A moment hierarchy for spins 5/2 on a polyhedron of 8 triangles, 6 quadrilaterals and 6 pentagons

All 21 sites have spin s = 5/2. H = Σ J Sᵢ·Sⱼ over 39 bonds:
J = 1 on the path 1–2–…–21, 1–18, 1–21, 2–4, 2–17, 3–13, 3–15, 4–8, 5–7, 6–10, 6–13, 7–9, 8–21, 10–20, 11–16, 11–20, 12–14, 14–16, 17–19, 18–21
It has 2.2×10¹⁶ states and 6 site symmetries. Enclose its ground-state energy E₀.

Bounds are rounded outwards (lower ones down, upper ones up). Gaps and percentages come from the printed bounds.

Luttinger–Tisza. As a matrix, J + diag(μ) ⪰ 0 for μ = 1.71 on {1,5,9,12,15,19}, 2.98 on {2,3,4,10,11,20}, 2.82 on {6,8,13,16,17,21} and 2.52 on {7,14,18}. Then H + ½Σ μSᵢ² is a sum of squares, and E₀ ≥ −½Σ μ s(s+1) = −½(6×1.71×8.75 + 6×2.98×8.75 + 6×2.82×8.75 + 3×2.52×8.75) ≥ −230.22. With s² instead, unentangled states have ⟨H⟩ ≥ −164.44.

Or split H into solvable pieces and their symmetry images, and add up the minima. S(A) sums the spins on the sites A:
  0.5 S(1,18,21)² ≥ 0.5×(1/2)×(3/2) = 0.375; likewise S(5,6,7)², S(7,8,9)², S(12,13,14)², S(14,15,16)² and S(17,18,19)²
  S₂·S(1,17) ≥ −(5/2)×(5 + 1) = −15; likewise S₃·S(13,15), S₄·S(5,8), S₁₀·S(6,9), S₁₁·S(12,16) and S₂₀·S(19,21)
  0.5 S(2,3,4)² ≥ 0.5×(1/2)×(3/2) = 0.375; likewise S(10,11,20)²
  S₆·S₁₃ ≥ −(5/2)×(5/2 + 1) = −8.75; likewise S₈·S₂₁ and S₁₆·S₁₇
Subtract the squares' s(s+1) terms, 12×8.75 = 105. So E₀ ≥ 6×0.375 − 6×15 + 2×0.375 − 3×8.75 − 105 = −218.25. Luttinger–Tisza's optimum would make S₂·S(1,17) ≈ −17.3, below its minimum.

Matrix-product states of spin 1/2 keeping 10, 30, 100 and 300 multiplets (98 s) certify E₀ ≤ −174.33, −181.67, −183.76 and −184.20. From below, minimize ⟨H⟩ over moments that obey ⟨O†O⟩ ≥ 0 for O in a growing span of operators, and two commutator conditions that any ground state meets. Quadratics are Sᵢ·Sⱼ, Sᵢ×Sⱼ and the symmetric traceless tensors SᵢᵃSⱼᵇ (also with i = j). Gaps are relative to the best trial energy, −184.20:
  the identity and the 21 spins, which is Luttinger–Tisza with the best μ (40 moments, <0.1 s): E₀ ≥ −230.19, gap 25%
  + quadratics on the 39 bonds (558 moments, 0.4 s): E₀ ≥ −189.34, gap 2.8%
  + ⟨[H, Sᵢ·Sⱼ×Sₖ]⟩ = 0 on connected sites, where it needs no new moments (558 moments, 0.4 s): no gain at this precision
  + ⟨[O†, [H, O]]⟩ ≥ 0 on bonds (570 moments, 0.7 s): no gain at this precision
So −9.017 ≤ E₀/21 ≤ −8.771. Entanglement gains at least −164.44 + 184.2 = 19.76, and the enclosure's width, 5.14, is 26% of that.

The quadratics gain 40.85 in reaching −189.34. That bound falls to −195.83 (16% of the gain lost) without Sᵢ·Sⱼ, falls to −228.16 (95% of the gain lost) without Sᵢ×Sⱼ and barely changes without the tensors.

Uncertified mean ⟨Sᵢ·Sⱼ⟩ in the last relaxation (trial state in brackets), for 57 of the 210 pairs:
  distance 1: −7.26 (−7.15) on 6 pairs like 1–2, −4.12 (−4.06) on 6 pairs like 1–18, −2.02 (−1.46) on 6 pairs like 1–21, −3.46 (−3.28) on 6 pairs like 2–3, −6.74 (−6.76) on 6 pairs like 2–17, −4.86 (−4.95) on 6 pairs like 6–7, −6.18 (−6.10) on 3 pairs like 6–13
  distance 2: 3.81 (3.43) on 6 pairs like 1–3
  distance 3: −2.94 (−2.81) on 6 pairs like 1–5
  distance 4: 5.14 (4.95) on 6 pairs like 1–6
The pieces' gap of 18% arises as the trial state's unrounded correlations give 0.5 S(1,18,21)² ≈ 2.7 against 0.375, S₂·S(1,17) ≈ −13.9 against −15, 0.5 S(2,3,4)² ≈ 3.3 against 0.375 and S₆·S₁₃ ≈ −6.1 against −8.75.

With ⟨H⟩ at most the trial energy, quadratics and commutators certify that in any ground state ⟨Sᵢ·Sⱼ⟩, averaged over the 6 pairs like 1–21, is in [−5.25, 2.29], which leaves its sign open. Likewise S(S+1) ≤ 107.7, so the total spin is at most 19/2.